Free energy of the Ising model with couplings of both signs on the stacked checkerboard lattice with two types of bond

The infinite stacked checkerboard lattice has sites A and B in each cell (x,y,z). With a bare letter meaning cell 0, the bonds of type 1 are the translates of A–A(1,0,0), A–B, A–B(1,0,0), A–B(0,−1,0), A–B(1,−1,0) and B–B(0,1,0); those of type 2 are the translates of A–A(0,0,1) and B–B(0,0,1). Each site has a spin + or −, and δᵢⱼ is 1 for equal spins and 0 otherwise. The Boltzmann weight has a factor (4/5)^δᵢⱼ for each bond of type 1 and (5/4)^δᵢⱼ for each bond of type 2. Up to a shift of the energy's zero, that is H = −ΣJσᵢσⱼ with βJ₁ = −0.112 and βJ₂ = 0.112. Z sums these weights on a box of N sites with free boundaries. Bound p = lim (ln Z)/N, which is −βf per site.

Bounds are rounded outwards (lower ones down, upper ones up). Gaps and percentages come from the printed numbers, unless stated otherwise.

The best product state found is uniform. By Gibbs–Bogoliubov, p is at least any state's entropy plus its mean log weight, here ln 2 + (3/2) ln(4/5) + (1/2) ln(5/4), so p ≥ 0.4700.

Order the sites by z, then y, then x, then letter, and write the weight as a product of one factor W per site, which depends on that site and on a few earlier ones, its shield. Summing over the last site turns its W into a number R(shield), and so on backwards, so each site multiplies Z by between min R and max R. Moving a positive factor from some sites in one W to their translates in another leaves p unchanged, and can make R more even. Each site is numbered 0, and its shield 1, 2, … is the first k of its list.
A: A(−1,0,0), B(1,−1,0), B(0,−1,0), A(0,0,−1), B(2,−1,0), B(1,0,−1), A(1,0,−1), B(0,0,−1), A(0,1,−1), B(−1,0,0), A(1,1,−1), B(3,−1,0), B(1,1,−1), B(0,1,−1)
B: A, A(−1,0,0), B(0,−1,0), B(0,0,−1), B(−1,0,0), B(0,1,−1), A(0,1,−1), A(−1,1,−1), B(1,−1,0), B(−2,0,0), A(0,2,−1), B(1,1,−1), A(−1,2,−1), B(0,2,−1)
Shield states are listed up to reversing all spins.

With nothing moved, only the sites that interact with site 0 matter.
A: W = (4/5)^(δ₀₁ + δ₀₂ + δ₀₃ − δ₀₄), so R(+++−) = 64/125 + 5/4 = 881/500, R(++−+) = R(+−++) = R(+−−−) = 2×4/5 = 8/5, and otherwise R = 41/25.
B: W = (4/5)^(δ₀₁ + δ₀₂ + δ₀₃ − δ₀₄), so R(+++−) = 64/125 + 5/4 = 881/500, R(++−+) = R(+−++) = R(+−−−) = 2×4/5 = 8/5, and otherwise R = 41/25.
Hence 8/5 × 8/5 ≤ e^(2p) ≤ 881/500 × 881/500, and 0.470 ≤ p ≤ 0.567.

At k = 4, move factors from 1,3 of A to 0,2 of A; 1,3 of B to 0,3 of A and 2,3 of B to 0,2 of A.
A: W = (4/5)^(δ₀₁ + δ₀₂ + δ₀₃ − δ₀₄) · (18/17)^(δ₀₂ − δ₁₃) · (37/36)^δ₀₃ · (21/20)^δ₀₂, so R(++++) = 1.635, R(+++−) = 1.733, R(++−+) = 1.712, R(++−−) = 0.7115 + 1.0278 ≈ 1.739, R(+−++) = 0.777 + 0.840 = 1.617, R(+−+−) = 1.671, R(+−−+) = 1.731, R(+−−−) = 1.714.
B: W = (4/5)^(δ₀₁ + δ₀₂ + δ₀₃ − δ₀₄) · (36/37)^δ₁₃ · (20/21)^δ₂₃, so R(++++) = 0.593 + 0.927 = 1.520, R(+++−) = 1.633, R(++−+) = 1.600, R(++−−) = 0.640 + 1 = 1.640, R(+−++) = 1.557, R(+−+−) = 1.596, R(+−−+) = 1.562, R(+−−−) = 1.524.
Hence, rounding outwards, 1.616 × 1.519 ≤ e^(2p) ≤ 1.740 × 1.640, and 0.449 ≤ p ≤ 0.525.

At k = 6, move factors from 1,3 of A to 0,2 of A; 1,2 of B to 0,1 of A; 1,3 of B to 0,3 of A; 2,3 of B to 0,2 of A; 2,4 of B to 0,6 of A and 3,4 of B to 0,6 of B.
A: W = (4/5)^(δ₀₁ + δ₀₂ + δ₀₃ − δ₀₄) · (18/17)^(δ₀₂ − δ₁₃) · (38/37)^δ₀₁ · (36/35)^(δ₀₃ − δ₀₆) · (40/39)^δ₀₂. The 32 sums run from R(+−+++−) = 0.798 + 0.798 = 1.596 to R(++−−++) = 0.694 + 1.029 = 1.723.
B: W = (4/5)^(δ₀₁ + δ₀₂ + δ₀₃ − δ₀₄) · (37/38)^(δ₀₆ + δ₁₂ − δ₃₄) · (35/36)^(δ₁₃ − δ₂₄) · (39/40)^δ₂₃. The 32 sums run from R(+++++−) = 0.624 + 0.949 = 1.573 to R(+−−−++) = 0.802 + 0.824 = 1.626.
Hence, rounding outwards, 1.595 × 1.573 ≤ e^(2p) ≤ 1.723 × 1.627, and 0.459 ≤ p ≤ 0.516.

Next, arbitrary moved factors are optimized for each side separately, the lower one by a local search. The upper bound is then the Markov entropy decomposition, which replaces the entropy per site by that of a site given its shield. Gaps are relative to Δ = p − 0.4700, the gain over uniformly random states, which is 0.0226 at the midpoint of the best bounds.
k | shield states | p ≥ | p ≤ | gap/Δ | time
4 | 16 | 0.473 | 0.512 | 173% | 0.09 s
5 | 32 | 0.475 | 0.510 | 155% | 0.1 s
6 | 64 | 0.477 | 0.508 | 137% | 0.1 s
7 | 128 | 0.481 | 0.504 | 102% | 0.2 s
8 | 256 | 0.4890 | 0.4954 | 28% | 0.2 s
10 | 1,024 | 0.4896 | 0.4953 | 25% | 0.7 s
12 | 4,096 | 0.4901 | 0.4950 | 22% | 2 s
14 | 16,384 | 0.4905 | 0.4947 | 19% | 12 s

Adding B(0,0,−1) for A and A(−1,1,−1) for B at k = 8 divides the gap by 3.6, while adding B(2,−1,0) for A and B(−1,0,0) for B at k = 5 removes 10% of it. The Bethe approximation, 0.4948, lies 0.44% of Δ above the best upper bound. At k = 8, the upper bound is 0.567 with nothing moved, no better with one-site factors, 0.4957 with pairs, no better with triples and 0.4954 with four-site factors, as with all factors. Leaving one site that doesn't interact with site 0 out of a k = 8 shield raises the unrounded upper bound by these shares of Δ: for A, B(2,−1,0) 11%, B(1,0,−1) 19%, A(1,0,−1) 18%, B(0,0,−1) 22%; for B, B(−1,0,0) 10%, B(0,1,−1) 16%, A(0,1,−1) 15%, A(−1,1,−1) 15%.

The local distribution that attains the k = 14 upper bound has, uncertified, ⟨δᵢⱼ⟩ = 0.450 on type 1 and ⟨δᵢⱼ⟩ = 0.567 on type 2, against 0.500 and 0.500 in the product state. With the weight (5/4)^(δᵢⱼ) changed to w^(δᵢⱼ), w = 25/24 gives p ≤ 0.3957 and w = 3/2 gives p ≤ 0.6023. As p is convex in ln w, with slope ⟨δᵢⱼ⟩ on type 2, chords to p ≥ 0.4905 prove 0.519 ≤ ⟨δᵢⱼ⟩ ≤ 0.614, averaged over bonds of type 2.